Five pairs in 16 uncorrelated levels, with constant pairing

A grain has 16 twofold levels at ε₁, …, ε₁₆ = 0, 0.8, 0.9, 1.4, 1.5, 1.6, 3, 3.9, 4.4, 7.7, 8.1, 9.2, 9.8, 12.1, 13.2, 15. With b_i† creating a pair in level i and n_i = b_i†b_i = 0 or 1, H = Σ 2ε_i n_i − Σ G_ij b_i†b_j, where G_ij = 0.8 for all i and j. Bound the lowest energy E of 10 electrons that are all paired (4,368 states).

Bounds are rounded outwards (lower ones down, upper ones up). Gaps come from the printed numbers.

The best single filling of five levels gives E ≤ 9.2 − 4 = 5.2. Second-order perturbation theory lowers that by 0.8²/0.2 + 0.8²/0.4 + 0.8²/1.4 + 0.8²/1.6 + … (55 terms) ≈ 8.922, to −3.722, which the bounds below show to be over E. ⟨H⟩ is linear in the positive matrix P_ij = ⟨b_i†b_j⟩ of trace 5, and a single pair's energies are ≥ −5.98, 0.43, 1.69, 2.26, …, so E ≥ 5·(−5.98) = −29.90. Yang's cap of 5·12/16 = 15/4 on P's eigenvalues gives E ≥ (15/4)·(−5.98) + (5/4)·0.43 ≥ −21.89.

Projected BCS gives E ≤ −10.554 and diagonalization gives E ≤ −10.584, a gain of 15.784 on the single filling, and gaps are shares of that. Minimizing ⟨H⟩ under more and more conditions that every state obeys (⪰ 0 marks a Gram matrix) gives lower bounds:
(1) P ⪰ 0, ⟨n_i⟩ ≤ 1 and Σ⟨n_i⟩ = 5 (136 moments, 50 ms): E ≥ −29.852, gap 122%. This optimum has |P(1,2)| = 0.84, above √((1 − ⟨n₁⟩)(1 − ⟨n₂⟩)) = √((1 − 1.00)(1 − 0.71)), which (2) forbids.
(2) Holes, ⟨b_i b_j†⟩ ⪰ 0 (136 moments, 50 ms): E ≥ −26.774, gap 103%.
(3) Positive density matrices for all 120 sets of two levels (256 moments, 0.4 s): E ≥ −26.774, no gain to these digits.
(4) ⟨n_i n_j⟩ ⪰ 0 and Σ_j ⟨n_i n_j⟩ = 5⟨n_i⟩ (256 moments, 0.4 s): E ≥ −10.749, gap 1.0%.
(5) The 32 matrices ⟨m b_i†b_j + (1 − m) b_j b_i†⟩ ⪰ 0, with m = n_k or 1 − n_k and i, j ≠ k (256 moments, 0.5 s): E ≥ −10.749, no gain to these digits.
(6) Both halves of (5) separately, with Σ_(k≠i,j) ⟨n_k b_i†b_j⟩ = 4 P_ij for i ≠ j (1,936 moments, 5 s): E ≥ −10.747, gap 1.0%.
At (5), dropping (2) gives −10.749, (3) gives −25.863 and (4) gives −16.423.

Some of the moments at some of these optima (uncertified), beside the trial states':
optimum | (1) | (2) | (4) | projected BCS | diagonalization
⟨n₁⟩ | 1.00 | 0.50 | 0.71 | 0.70 | 0.70
⟨n₂⟩ | 0.71 | 0.50 | 0.64 | 0.63 | 0.63
⟨n₃⟩ | 0.68 | 0.50 | 0.63 | 0.62 | 0.62
⟨n₄⟩ | 0.53 | 0.50 | 0.56 | 0.56 | 0.56
⟨n₅⟩ | 0.51 | 0.50 | 0.55 | 0.55 | 0.55
⟨n₆⟩ | 0.48 | 0.50 | 0.53 | 0.54 | 0.54
⟨n₇⟩ | 0.28 | 0.50 | 0.37 | 0.38 | 0.38
⟨n₈⟩ | 0.21 | 0.47 | 0.29 | 0.29 | 0.29
⟨n₉⟩ | 0.19 | 0.38 | 0.25 | 0.25 | 0.25
⟨n₁₆⟩ | 0.03 | 0.04 | 0.03 | 0.03 | 0.03
P(5,1) | 0.71 | 0.50 | 0.24 | 0.25 | 0.25
P(5,4) | 0.52 | 0.50 | 0.28 | 0.27 | 0.27
P(5,6) | 0.49 | 0.50 | 0.27 | 0.28 | 0.28
P(5,7) | 0.38 | 0.50 | 0.27 | 0.27 | 0.27
P(5,16) | 0.13 | 0.15 | 0.10 | 0.10 | 0.10
P's top eigenvalue | 5.00 | 5.00 | 2.98 | 2.98 | 2.98

In all, E is −10.747 to −10.584, with the lower bound from step (6), whose own certificate isn't printed. Other sectors are bounded by separate runs of step (6) and of the trial states. A single electron added to level 6 blocks it and brings ε = 1.6, for an energy of −4.040 to −3.812, while 5 pairs have −10.747 to −10.584 and 6 have −6.936 to −6.686. The first minus the mean of the other two, an odd–even difference, is 4.595 to 5.030, so an unpaired electron in this level costs energy.